Band bottom of a hexagonal array of quantum dots with space group P6₃

A particle in the infinite continuum has H = −∇²/(4π²) + V. The cell is spanned by two unit vectors 120° apart and a perpendicular one of length 1.6. With centres in fractional coordinates, V = −3 in balls of radius 0.18 centred at (0, 1/3, 1/2), (0, 2/3, 0), (1/3, 0, 1/2), (1/3, 1/3, 0), (2/3, 0, 0) and (2/3, 2/3, 1/2); V = −3 in balls of radius 0.13 centred at (1/3, 2/3, 0.3) and (2/3, 1/3, 0.8); and V = 0 elsewhere. Bound its least energy E₀.

Bounds are rounded outwards (lower ones down, upper ones up), and each term in a sum's upper bound is rounded up. Percentage widths come from the printed numbers.

The balls fill f = 6×(4π/3)×0.18³/(1.6×√3/2) ≈ 0.10578 and 2×(4π/3)×0.13³/(1.6×√3/2) ≈ 0.013283 of the cell. So ⟨V⟩ ≈ −0.35719, its variance is σ² ≈ 0.9440, and −3 ≤ E₀ ≤ −0.357. Wave vectors are listed in the reciprocal basis, so exp(2πi G·r) is periodic for integers G = (h, j, l), and |G|² = (4/3)[h² + hj + j² + (75/256)l²]. The ground state is periodic, and every wave but the constant has kinetic energy t = |G|² ≥ 0.390625. Temple's bound fails, since 0.390625 − 3 doesn't exceed ⟨V⟩. Capping all those t at 0.390625 lowers H to 0.390625 + V minus 0.390625 times the projector on the constant. So E is a lower bound if 0.390625 + V − E is positive, with harmonic mean at least 0.390625. At E = −2.662 that mean is 1/(0.10578/0.052625 + 0.013283/0.052625 + 0.880937/3.052625) ≈ 0.3920.

The Fourier coefficients are V(G) = Σ V f F S, where F = 3(sin x − x cos x)/x³ at x = 2π|G| × radius, and S is the mean of exp(−2πi G·r) over the centres. Let w sum |V(G)|² over a set of equivalent G, so that by Parseval the w total σ². Among the first shells, it vanishes for (0, 0, 1) and (0, 0, 3). Off the constant, H ≥ t − 3, so by the Schur complement any E below −2.609375 with Σ w/(t − 3 − E) ≤ ⟨V⟩ − E is a lower bound. Try E = −2.61, with F and w calculated from unrounded values:

G | count | t | x | F | S | w | w/(t − 0.39) ≤
(1, 0, 0) | 6 | 4/3 | 1.31, 0.94 | 0.840, 0.914 | 0, −0.5 | 0.00199 | 0.0022
(0, 0, 2) | 2 | 1.5625 | 1.41, 1.02 | 0.814, 0.900 | 1, −0.809 + 0.588i | 0.1060 | 0.0905
(1, 0, 1) | 12 | 331/192 | 1.48, 1.07 | 0.796, 0.890 | 0, −0.824 + 0.268i | 0.0113 | 0.0085
(1, 0, 2) | 12 | 139/48 | 1.92, 1.39 | 0.675, 0.820 | 0, 0.405 − 0.294i | 0.00320 | 0.0013
(1, 1, 0) | 6 | 4 | 2.26, 1.63 | 0.573, 0.757 | −0.5, 1 | 0.0222 | 0.0062
(1, 1, 1) | 12 | 281/64 | 2.37, 1.71 | 0.540, 0.736 | 0.866i, 0 | 0.2643 | 0.0661

The remaining 0.535, or 57% of σ², has t ≥ 931/192 and adds at most 0.1200. The total, 0.2948, is under ⟨V⟩ − E ≥ 2.2528, so E₀ ≥ −2.61, which beats −2.662.

Now keep all waves below t = Λ, and write [g] for a function's matrix in them. Schur's bound subtracts ([V²] − [V]²)/(Λ − 3 − E) from [V]. Capping the kinetic energy at Λ replaces [V] by [1/(Λ + V − E)]⁻¹ − Λ + E, since a positive g is at least [1/g]⁻¹. Either way, E is a lower bound if t plus that matrix has no eigenvalue below E.

waves | Λ | Ritz (upper) | Schur | capped | width/(⟨V⟩ − E₀) | time
1 | 0.391 | −0.35 | −2.98 | −2.67 | 759% | 4 ms
23 | 2.90 | −0.43 | −1.44 | −1.17 | 242% | 6 ms
43 | 4.39 | −0.44 | −0.99 | −0.86 | 137% | 9 ms
135 | 8.85 | −0.646 | −0.739 | −0.718 | 24% | 47 ms
391 | 52/3 | −0.660 | −0.688 | −0.686 | 8.5% | 0.8 s
989 | 31.1 | −0.663 | −0.676 | −0.675 | 3.9% | 9.5 s

So −0.675 ≤ E₀ ≤ −0.663. The table's percentages take ⟨V⟩ − E₀ as 0.30581. From 135 waves on, the width falls about as Λ^−1.4. The Ritz state has kinetic energy 0.44, and 35% and 1.5% of its weight in the two sets of balls, which fill 11% and 1.3%.

Second-order perturbation theory has Σw/t ≈ 0.0015 + 0.0678 + 0.0066 + 0.0011 + 0.0056 + 0.0602, plus at most 0.1104. Its energy, in [−0.611, −0.499], is provably too high.

At other strengths:

V scaled by | ⟨V⟩ | capped, one wave | E₀ from 391 waves
−1 | 0.357 | 0.041 | [0.2239, 0.2313]
0.25 | −0.089 | −0.439 | [−0.1035, −0.1025]
1 | −0.357 | −2.662 | [−0.686, −0.660]
4 | −1.429 | −11.658 | [−7.51, −7.17]